Effective mass along ∇x from the ground state's density, in a tetragonal lattice with space group P4̄2₁m

In the infinite continuum, H = −∇² + (∇²√ρ)/√ρ has ground state √ρ, where

ρ = 1 − 0.15 C₁ − 0.3 C₂ − 0.3 C₃
C₁ = cos z
C₂ = cos x sin z − cos y sin z
C₃ = sin x sin y sin z

The coordinates are the phases of the reciprocal basis vectors, in which ∇² = ∂x² + ∂y² + 1.5∂z². For small k along ∇x the lowest band is φ|k|². Bound φ = m/m*, which is also a mean-field condensate's superfluid fraction at this density.

Bounds are rounded outwards (lower ones down, upper ones up). Percentages come from the printed numbers.

For periodic u, the state √ρ exp(iκ(x + u)) has energy κ²J, where J = ⟨ρ|∇(x + u)|²⟩ is a mean over the cell. The best u is exact to order κ², so φ = min J. Subdividing the cell proves 0.38 ≤ ρ ≤ 1.62, so φ ≥ 0.38. By Cauchy–Schwarz, any conserved current also gives a lower bound. A uniform one gives φ ≥ 1/⟨1/ρ⟩ ≥ 0.92, and straight streamlines (Leggett) the mean of each line's harmonic mean, φ ≥ 0.96. At fixed x, ρ averages to 1, so no u(x) improves on φ ≤ 1.

Any u has a residual r = ∇·ρ∇(x + u), and correcting it would lower J by exactly ⟨r (−∇·ρ∇)⁻¹ r⟩. Replacing ρ there by its extremes puts the minimum between J − R/0.38 and J − R/1.62, where R = ⟨r (−∇²)⁻¹ r⟩. These 16 waves are needed, with −∇²f = tf:

wave | t | mean square
f₁ = sin x sin z | 2.5 | 1/4
f₂ = cos x sin y sin z | 3.5 | 1/8
f₃ = sin y | 1 | 1/2
f₄ = sin x cos y | 2 | 1/4
f₅ = sin 2x | 4 | 1/2
f₆ = cos 2x sin y | 5 | 1/4
f₇ = cos x sin 2y | 5 | 1/4
f₈ = sin x sin 2z | 7 | 1/4
f₉ = sin y cos 2z | 7 | 1/4
f₁₀ = sin 2x cos 2y | 8 | 1/4
f₁₁ = cos x sin y sin 2z | 8 | 1/8
f₁₂ = sin x cos y cos 2z | 8 | 1/8
f₁₃ = sin 2x cos 2z | 10 | 1/4
f₁₄ = cos 2x sin y cos 2z | 11 | 1/8
f₁₅ = cos x sin 2y cos 2z | 11 | 1/8
f₁₆ = sin 2x cos 2y cos 2z | 14 | 1/8

∇x·∇C₁ = 0, ∇x·∇C₂ = −f₁ and ∇x·∇C₃ = f₂. So u = 0 has r = 0.3 f₁ − 0.3 f₂ and R = 0.3²×(1/4)/2.5 + 0.3²×(1/8)/3.5 ≈ 0.01221, giving 0.967 ≤ φ ≤ 0.993. Next vary u in f₁ and f₂.

−∇·(C₁∇f₁) = 2 f₈
−∇·(C₂∇f₁) = −(1/2) f₄ + (1/2) f₅ + 2 f₁₂ − (5/4) f₁₃
−∇·(C₃∇f₁) = −(1/2) f₆ − (3/4) f₉ + (5/4) f₁₄
−∇·(C₁∇f₂) = (5/2) f₁₁
−∇·(C₂∇f₂) = (1/4) f₃ + (3/4) f₆ − (3/4) f₇ − f₉ − (3/2) f₁₄ + (3/2) f₁₅
−∇·(C₃∇f₂) = (1/4) f₅ − (1/2) f₁₀ − (5/8) f₁₃ + (7/8) f₁₆

With coefficients c₁ and c₂, J = 1 − 0.15 c₁ + 0.075 c₂ + 0.625 c₁² + 0.4375 c₂². Near its minimum, u = 0.12 f₁ − 0.09 f₂ has J ≈ 0.987794 and
r = 0.015 f₂ − 0.00675 f₃ − 0.018 f₄ + 0.01125 f₅ − 0.03825 f₆ + 0.02025 f₇ + 0.036 f₈ + 0.0135 f₁₀ − 0.03375 f₁₁ + 0.072 f₁₂ − 0.028125 f₁₃ + 0.0855 f₁₄ − 0.0405 f₁₅ − 0.023625 f₁₆.
Then R ≈ 0.000458 (its largest parts being 18% from f₁₄, 18% from f₁₂ and 16% from f₆), so 0.98658 ≤ φ ≤ 0.98752. The best u has the symmetry of ∇x·∇ρ, and all such waves up to a cutoff give:

symmetrized waves in u | J ≤ | φ ≥ | φ ≤ | width/(1 − φ) | time
6 with t ≤ 3.5 | 0.98773 | 0.98672 | 0.98749 | 6.1% | 1 ms
15 with t ≤ 6.5 | 0.98762 | 0.98686 | 0.98744 | 4.6% | 0.9 ms
33 with t ≤ 11 | 0.987324 | 0.987263 | 0.987310 | 0.37% | 5 ms
75 with t ≤ 19 | 0.9873011 | 0.9872895 | 0.9872984 | 0.070% | 2 ms
167 with t ≤ 33.5 | 0.98729616 | 0.98729547 | 0.98729600 | 0.0042% | 10 ms
368 with t ≤ 57.5 | 0.98729585 | 0.98729583 | 0.98729585 | 0.00016% | 31 ms

So 1.01286762 ≤ m*/m ≤ 1.01286765. Second order in ρ − 1 gives 1 − 0.01221, which is provably too high, by about 3.9% of 1 − φ. Along ∇z, φ lies in [0.9546, 0.9547], so that direction is heavier.

Changing the modulation gives:

ρ | second order | certified φ
1 − 0.075 C₁ − 0.15 C₂ − 0.15 C₃ | 0.9969 | [0.9969, 0.9970]
1 − 0.3 C₂ − 0.3 C₃ | 0.9878 | [0.9873, 0.9874]
1 − 0.15 C₁ − 0.3 C₃ | 0.9968 | [0.9967, 0.9968]
1 − 0.15 C₁ − 0.3 C₂ | 0.9910 | [0.9907, 0.9908]